Four-photon Rabi model with a Kerr term: fourth level of a sector

A doublet (σz = ±1, σ₊ = σ₋† = |↑⟩⟨↓|) couples to an untruncated oscillator a. In units of a's quantum,
H = a†a + 2.5σz + 0.5a†²a² + 0.02(a⁴ + a†⁴)(σ₊ + σ₋).
Enclose the fourth-lowest eigenvalue E among the states that H connects to |0,↑⟩ (no quanta).

Bounds are rounded outwards (lower ones down, upper ones up). Gaps and percentage errors come from the printed numbers.

a⁴σ₋ annihilates |0,↑⟩, and a†⁴σ₋ and a†⁴σ₊ alternately generate |0,↑⟩, |4,↓⟩, |8,↑⟩, |12,↓⟩, |16,↑⟩, …. In this chain d(n) = ⟨n|H|n⟩ and β(n) = ⟨n−1|H|n⟩², counting sites from 0.
|8j,↑⟩: d(2j) = 8j + 2.5 + 0.5(8j)(8j−1) = 32j² + 4j + 2.5, β(2j) = 0.0004(8j)(8j−1)(8j−2)(8j−3).
|8j+4,↓⟩: d(2j+1) = (8j+4) − 2.5 + 0.5(8j+4)(8j+3) = 32j² + 36j + 7.5, β(2j+1) = 0.0004(8j+4)(8j+3)(8j+2)(8j+1).
Thus d = 2.5, 7.5, 38.5, 75.5, 138.5, 207.5, 302.5, 403.5, … and β = 0, 0.0096, 0.672, 4.752, 17.472, 46.512, 102.0096, 196.56, ….

For any weight q > 0, a link can lower the energy by at most qψ(n)² + (β/q)ψ(n−1)², by a completed square. So H ≥ diag R, with R(n) = d(n) − q(n) − β(n+1)/q(n+1) and q(0) = 0. For the tail, q(2j) = 0.25(8j)(8j−1) and q(2j+1) = 0.25(8j+4)(8j+3) give
R(2j) = 32j² + 4j + 2.5 − 0.25(8j)(8j−1) − 0.0016(8j+2)(8j+1) = 15.8976j² + 5.9616j + 2.4968,
R(2j+1) = 32j² + 36j + 7.5 − 0.25(8j+4)(8j+3) − 0.0016(8j+6)(8j+5) = 15.8976j² + 21.8592j + 4.452.
Beyond site 6, R(n) ≥ R(7) = 213.108 ≥ x = 75.349, so there the pivots of H − x, eliminated inwards by p(n) = d(n) − x − β(n+1)/p(n+1), are at least q(n). From q(7) = 189, rounding down:
p(6): 227.151 − 196.56/189 → 226.111
p(5): 132.151 − 102.0096/226.111 → 131.699
p(4): 63.151 − 46.512/131.699 → 62.797
p(3): 0.151 − 17.472/62.797 → −0.128
p(2): −36.849 + 4.752/0.128 → 0.276
p(1): −67.849 − 0.672/0.276 → −70.284
p(0): −72.849 + 0.0096/70.284 → −72.849
With three negative pivots, Sylvester's law of inertia allows at most three levels below x, so E ≥ 75.349.

Cutting the chain after site 6 can only raise each level (Ritz). At x = 75.351, rounding up:
p(6): 227.149 → 227.149
p(5): 132.149 − 102.0096/227.149 → 131.7
p(4): 63.149 − 46.512/131.7 → 62.796
p(3): 0.149 − 17.472/62.796 → −0.129
p(2): −36.851 + 4.752/0.129 → −0.013
p(1): −67.851 + 0.672/0.013 → −16.158
p(0): −72.851 + 0.0096/16.158 → −72.85
Four are negative, so E < 75.351.

Likewise, with more digits and enough sites to converge, for levels 1 to 5:
level | uncoupled | lower | upper
1 | 2.5 | 2.4980 | 2.4981
2 | 7.5 | 7.4802 | 7.4803
3 | 38.5 | 38.3930 | 38.3931
4 | 75.5 | 75.3507 | 75.3508
5 | 138.5 | 138.1029 | 138.1030
Levels 1 and 2 stay at least 4.98 apart.

Levels 3 to 5 have the mean spacing D ≈ 49.9. Each row is a separate certificate, whose pivots keep more digits than the worked ones.
last site kept | lower (pivots) | upper (chain cut there) | gap/D | time
3 | 75.33 | 75.63 | 0.0060 | 7 ms
4 | 75.3501 | 75.3523 | 4.4e-5 | 7 ms
5 | 75.3507499 | 75.3507587 | 1.8e-7 | 10 ms
6 | 75.350753305 | 75.350753331 | 5.2e-10 | 9 ms

The uncertified eigenvector's largest weight is 99% on |12,↓⟩, with ⟨a†a⟩ ≈ 12.0 and ⟨σz⟩ ≈ −0.984. Second-order perturbation theory about site 3 gives 75.5 + 4.752/37 − 17.472/63 ≈ 75.35110, which is too high by 6.9e-4% of D.